Counting the bound states of a well between two plateaus

(a) A particle on the line has H = −d²/dx² + V with V = (1/2) tanh³x + 4 tanh²x − (1/4) tanh x (ħ²/2m = 1). How many levels E₀ < E₁ < … lie below the continuum? Also enclose the highest of them.
(b) As in (a), with V = (1/2) tanh³x + 4 tanh²x − 2 tanh x.
(c) As in (a), with V = (1/2) tanh³x + 4 tanh²x − 4 tanh x.

Bounds are rounded outwards (lower ones down, upper ones up). Gaps and percentages come from the rounded numbers as printed.

(a) Put t = tanh x ∈ (−1, 1), so that t′ = 1 − t² and V = t³/2 + 4t² − t/4, which tends to 15/4 on the left and 17/4 on the right. The continuum starts at 15/4, which is also the min–max value of any level that doesn't exist.

The Rosen–Morse potential V₀ = 40t²/9 has levels eₙ = 40/9 − (5/3 − n)² while 5/3 − n > 0, and a continuum from 40/9. Since
  V − V₀ + 25/36 = t³/2 − 4t²/9 − t/4 + 25/36 = (t + 1)[(1/2)(t − 17/18)² + 161/648] ≥ 0
min–max gives E₂ ≥ 40/9 − 25/36 = 15/4. So there are at most two levels.

Take φ = e^(−x/8) (sech x)^(1/2) and the orthogonal χ = (t + 1/4)φ. Matrix elements are taken as (g, Hh) = ∫(g′h′ + Vgh). Averaging over the normalized φ², (n + 1)⟨tⁿ⁺¹⟩ = n⟨tⁿ⁻¹⟩ − (1/4)⟨tⁿ⟩, so ⟨t⟩ = −1/4, ⟨t²⟩ = 17/32, ⟨t³⟩ = −27/128, ⟨t⁴⟩ = 843/2048 and ⟨t⁵⟩ = −1551/8192. Then
  (φ, Hφ) = ⟨t³/2 + 17t²/4 − t/8 + 1/64⟩ = −27/256 + 289/128 + 1/32 + 1/64 = 563/256
  (φ, Hχ) = ⟨t⁴/2 + 39t³/8 + 17t²/16 − 33t/64 − 31/256⟩ = 843/4096 − 1053/1024 + 289/512 + 33/256 − 31/256 = −1025/4096
  (χ, Hχ) = ⟨t⁵/2 + 13t⁴/2 + 81t³/32 − 87t²/32 − t/2 + 961/1024⟩ = −1551/16384 + 10959/4096 − 2187/4096 − 1479/1024 + 1/8 + 961/1024 = 27297/16384
  ‖χ‖² = ⟨t² + t/2 + 1/16⟩ = 17/32 − 1/8 + 1/16 = 15/32
The Ritz values solve (E − 563/256)(E − 9099/2560) = 210125/1572864, so E₀ ≤ 14729/5120 − √((3469/5120)² + 210125/1572864) < 2.107 and E₁ ≤ 14729/5120 + √((3469/5120)² + 210125/1572864) < 3.647. That is below 15/4, so the count is exactly two.

The Rosen–Morse potential V₀ = 104t²/25 + 24t/125 has levels eₙ = 104/25 − (8/5 − n)² − (144/15625)/(8/5 − n)² while 8/5 − n > 2√15/25, and a continuum from 496/125. Since
  V − V₀ + 11/50 = t³/2 − 4t²/25 − 221t/500 + 11/50 = (t + 1)[(1/2)(t − 33/50)² + 1/5000] + 1/500 ≥ 0
min–max gives E₁ ≥ 2359/625 − 11/50 = 4443/1250.

So 3.554 ≤ E₁ ≤ 3.647, a gap of 85% of its binding energy (0.110). Numerically (uncertified) E₁ ≈ 3.6404. On the same scale the lower bound misses it by 79%, and the upper by 6.0%.

(b) Put t = tanh x ∈ (−1, 1), so that t′ = 1 − t² and V = t³/2 + 4t² − 2t, which tends to 11/2 on the left and 5/2 on the right. The continuum starts at 5/2, which is also the min–max value of any level that doesn't exist.

The Rosen–Morse potential V₀ = 40t²/9 − 10t/9 has levels eₙ = 40/9 − (5/3 − n)² − (25/81)/(5/3 − n)² while 5/3 − n > √5/3, and a continuum from 10/3. Since
  V − V₀ + 5/6 = t³/2 − 4t²/9 − 8t/9 + 5/6 = (1 − t)[(1 − t)(t/2 + 5/9) + 5/18] ≥ 0
min–max gives E₁ ≥ 10/3 − 5/6 = 5/2. So there is at most one level.

Take ψ = φ = e^(x/2) (sech x)^(3/2), so that ψ′/φ = 1/2 − 3t/2. Averaging over the normalized φ², (n + 3)⟨tⁿ⁺¹⟩ = n⟨tⁿ⁻¹⟩ + ⟨tⁿ⟩, so ⟨t⟩ = 1/3, ⟨t²⟩ = 1/3 and ⟨t³⟩ = 1/5. Then
  kinetic = ⟨9t²/4 − 3t/2 + 1/4⟩ = 3/4 − 1/2 + 1/4 = 1/2
  potential = ⟨t³/2 + 4t² − 2t⟩ = 1/10 + 4/3 − 2/3 = 23/30
and E₀ ≤ 1/2 + 23/30 = 19/15 < 1.267. That is below 5/2, so the count is exactly one.

For real W(x), integrating ‖ψ′ + Wψ‖² by parts gives H = A†A + U, with A = d/dx + W and U = V + W′ − W². As A†A ≥ 0, E₀ ≥ inf U, and a number lies under U if the difference can be written with no negative term. With W = bt + a, U = t³/2 + (−b² − b + 4)t² − (2ab + 2)t + b − a², and inf U is largest near a = −0.521 and b = 1.56. For W = 19t/12 − 1/2,
  W′ = 19/12 − 19t²/12 and W² = 361t²/144 − 19t/12 + 1/4
  U = t³/2 − 13t²/144 − 5t/12 + 4/3
  U − 23/20 = t³/2 − 13t²/144 − 5t/12 + 11/60 = (t − 3/5)²(t/2 + 2401/4770) + (27/4240)(t + 26/45)² ≥ 0
so E₀ ≥ 23/20 = 1.15.

So 1.150 ≤ E₀ ≤ 1.267, a gap of 9.4% of its binding energy (1.24). Numerically (uncertified) E₀ ≈ 1.2627. On the same scale the lower bound misses it by 9.1%, and the upper by 0.35%.

(c) Put t = tanh x ∈ (−1, 1), so that t′ = 1 − t² and V = t³/2 + 4t² − 4t, which tends to 15/2 on the left and 1/2 on the right. The continuum starts at 1/2, which is also the min–max value of any level that doesn't exist.

The Rosen–Morse potential V₀ = 6t² − 2t has levels eₙ = 6 − (2 − n)² − 1/(2 − n)² while 2 − n > 1, and a continuum from 4. Since
  V − V₀ + 7/2 = t³/2 − 2t² − 2t + 7/2 = (1 − t)[(t + 1)(2 − t/2) + 3/2] ≥ 0
min–max gives E₁ ≥ 4 − 7/2 = 1/2. So there is at most one level.

Take ψ = φ = e^(5x/4) (sech x)^(7/4), so that ψ′/φ = 5/4 − 7t/4. Averaging over the normalized φ², (n + 7/2)⟨tⁿ⁺¹⟩ = n⟨tⁿ⁻¹⟩ + (5/2)⟨tⁿ⟩, so ⟨t⟩ = 5/7, ⟨t²⟩ = 13/21 and ⟨t³⟩ = 125/231. Then
  kinetic = ⟨49t²/16 − 35t/8 + 25/16⟩ = 91/48 − 25/8 + 25/16 = 1/3
  potential = ⟨t³/2 + 4t² − 4t⟩ = 125/462 + 52/21 − 20/7 = −17/154
and E₀ ≤ 1/3 − 17/154 = 103/462 < 0.223. That is below 1/2, so the count is exactly one.

With W = bt + a, U = t³/2 + (−b² − b + 4)t² − (2ab + 4)t + b − a², and inf U is largest near a = −1.09 and b = 1.62. For W = 8t/5 − 11/10,
  W′ = 8/5 − 8t²/5 and W² = 64t²/25 − 88t/25 + 121/100
  U = t³/2 − 4t²/25 − 12t/25 + 39/100
  U − 109/800 = t³/2 − 4t²/25 − 12t/25 + 203/800 = (t − 7/10)²(t/2 + 29/56) + 31t²/1400 ≥ 0
so E₀ ≥ 109/800 > 0.136.

So 0.136 ≤ E₀ ≤ 0.223, a gap of 31% of its binding energy (0.279). Numerically (uncertified) E₀ ≈ 0.2215. On the same scale the lower bound misses it by 31%, and the upper by 0.54%.